Seven quantum particles joined as a network of 10 bonds: bounds from springs

Seven distinguishable particles of mass 1, except that number 3 has mass 4, move in the three-dimensional continuum at zero total momentum. They are bonded along 12, 13, 14, 15, 16, 23, 34, 36, 37, 45, and H = Σpᵢ²/2mᵢ + Σ_bonds v(r), with ħ = 1. Bound the ground-state energy E for v = ln r and v = r^(3/2).

Bounds are rounded outwards (lower ones down, upper ones up), and the constants in their formulas in the safe direction. Percentages come from the printed numbers.

If the kinetic energy is at least Σap², with each p conjugate to its bond, then E is at least the sum of the lowest levels e(a) of ap² + v. The naive split divides each particle's 1/2m equally among its bonds. Any springs kr²/2 on the bonds give a split that wastes nothing: if their ground state has ⟨r²⟩ = (3/2)D on a bond, then a = kD²/2 and p = Σₗ⟨rₗ·r⟩pₗ/⟨r²⟩ (optimized Hall–Post). In the tables D, a and e are rounded down in turn, and sums count each bond of a row. For k = 1 the normal modes' z = ω² solve (z − 2)(4z⁵ − 57z⁴ + 292z³ − 672z² + 696z − 260) = 0, and are 0.902, 1.46, 2, 2.26, 3.67, 5.97, so Σω = ΣD ≈ 9.43.
bonds | naive a | D | a
12, 16 | 1/10 + 1/4 = 7/20 | 1.047011 | 0.548116
13 | 1/10 + 1/40 = 1/8 | 0.653064 | 0.213246
14 | 1/10 + 1/6 = 4/15 | 0.938421 | 0.440316
15 | 1/10 + 1/4 = 7/20 | 1.052787 | 0.554180
23, 36 | 1/4 + 1/40 = 11/40 | 0.856372 | 0.366686
34 | 1/40 + 1/6 = 23/120 | 0.787130 | 0.309786
37 | 1/40 + 1/2 = 21/40 | 1.099205 | 0.604125
45 | 1/6 + 1/4 = 5/12 | 1.094219 | 0.598657

For v = ln r, scaling gives e(a) ≥ 1.04433 + (ln a)/2. The best springs obey k ∝ 1/D, solved by iteration (0.06 s) and rounded.
bond | naive e | e at k = 1 | tuned k | D | a | e
12 (×2) | 0.5194 | 0.7436 | 0.57 | 1.3071 | 0.4869 | 0.6844
13 | 0.0046 | 0.2716 | 1 | 0.7468 | 0.2788 | 0.4056
14 | 0.3834 | 0.6341 | 0.65 | 1.1508 | 0.4304 | 0.6228
15 | 0.5194 | 0.7491 | 0.53 | 1.4140 | 0.5298 | 0.7267
23 (×2) | 0.3988 | 0.5427 | 0.72 | 1.0368 | 0.3869 | 0.5695
34 | 0.2183 | 0.4583 | 0.81 | 0.9194 | 0.3423 | 0.5082
37 | 0.7221 | 0.7923 | 0.47 | 1.5963 | 0.5988 | 0.7879
45 | 0.6065 | 0.7877 | 0.5 | 1.4844 | 0.5508 | 0.7461
Summing over bonds gives E ≥ 4.2907 (naive), 6.2657 (k = 1) and 6.3051 (tuned k). Parabolas α + 0.798 kr²/2 that touch v lie above it, so envelope theory gives Σα + (3/2)Σω ≤ −1.6188 + 11.1972 × √0.798, and E ≤ 8.3838. A Gaussian with variances sD has ⟨H⟩ ≤ 2.7993/s + 5 ln s + 4.4392, so E ≤ 6.5389 at s = 0.56. Write it as exp(−ρ²/4s). Any function of this hyperradius ρ sees at most −0.62207∇² + 10 ln ρ − 9.7297 in 18 dimensions, the operator that reproduces those terms, so E ≤ 6.4929.
Thus 6.3051 ≤ E ≤ 6.4929. Relative to ⟨T⟩ = 5, the three splits fall short by 44%, 4.5% and 3.8%, and the envelope misses by 38%. Tuning the springs closes 17% of the gap left at k = 1.

For v = r^(3/2), scaling gives e(a) ≥ 2.70809 a^(3/7). The best springs obey k ∝ 1/D^(1/4), solved by iteration (0.06 s) and rounded.
bond | naive e | e at k = 1 | tuned k | D | a | e
12 (×2) | 1.726 | 2.09291 | 0.88 | 1.101863 | 0.534204 | 2.06998
13 | 1.110 | 1.39649 | 1 | 0.673976 | 0.227121 | 1.43474
14 | 1.536 | 1.90542 | 0.91 | 0.982107 | 0.438863 | 1.90272
15 | 1.726 | 2.10280 | 0.88 | 1.118223 | 0.550185 | 2.09629
23 (×2) | 1.557 | 1.76170 | 0.93 | 0.893853 | 0.371522 | 1.77162
34 | 1.334 | 1.63887 | 0.95 | 0.815398 | 0.315815 | 1.65247
37 | 2.054 | 2.18202 | 0.87 | 1.177638 | 0.603271 | 2.18070
45 | 1.860 | 2.17354 | 0.87 | 1.164639 | 0.590027 | 2.16005
Summing over bonds gives E ≥ 16.186 (naive), 19.10836 (k = 1) and 19.11017 (tuned k). Parabolas α + 1.59 kr²/2 that touch v lie above it, so envelope theory gives Σα + (3/2)Σω ≤ 2.817 + 13.449 × √1.59, and E ≤ 19.776. A Gaussian with variances sD has ⟨H⟩ ≤ 3.36225/s + 21.3225 s^(3/4), so E ≤ 19.126 at s = 0.41. Functions of its hyperradius see at most −0.747167∇² + 2.46527 ρ^(3/2) in 18 dimensions, so E ≤ 19.123.
Thus 19.11017 ≤ E ≤ 19.123. Relative to the best upper bound, the three splits fall short by 15%, 0.077% and 0.067%, and the envelope misses by 3.4%. Tuning the springs closes 12% of the gap left at k = 1.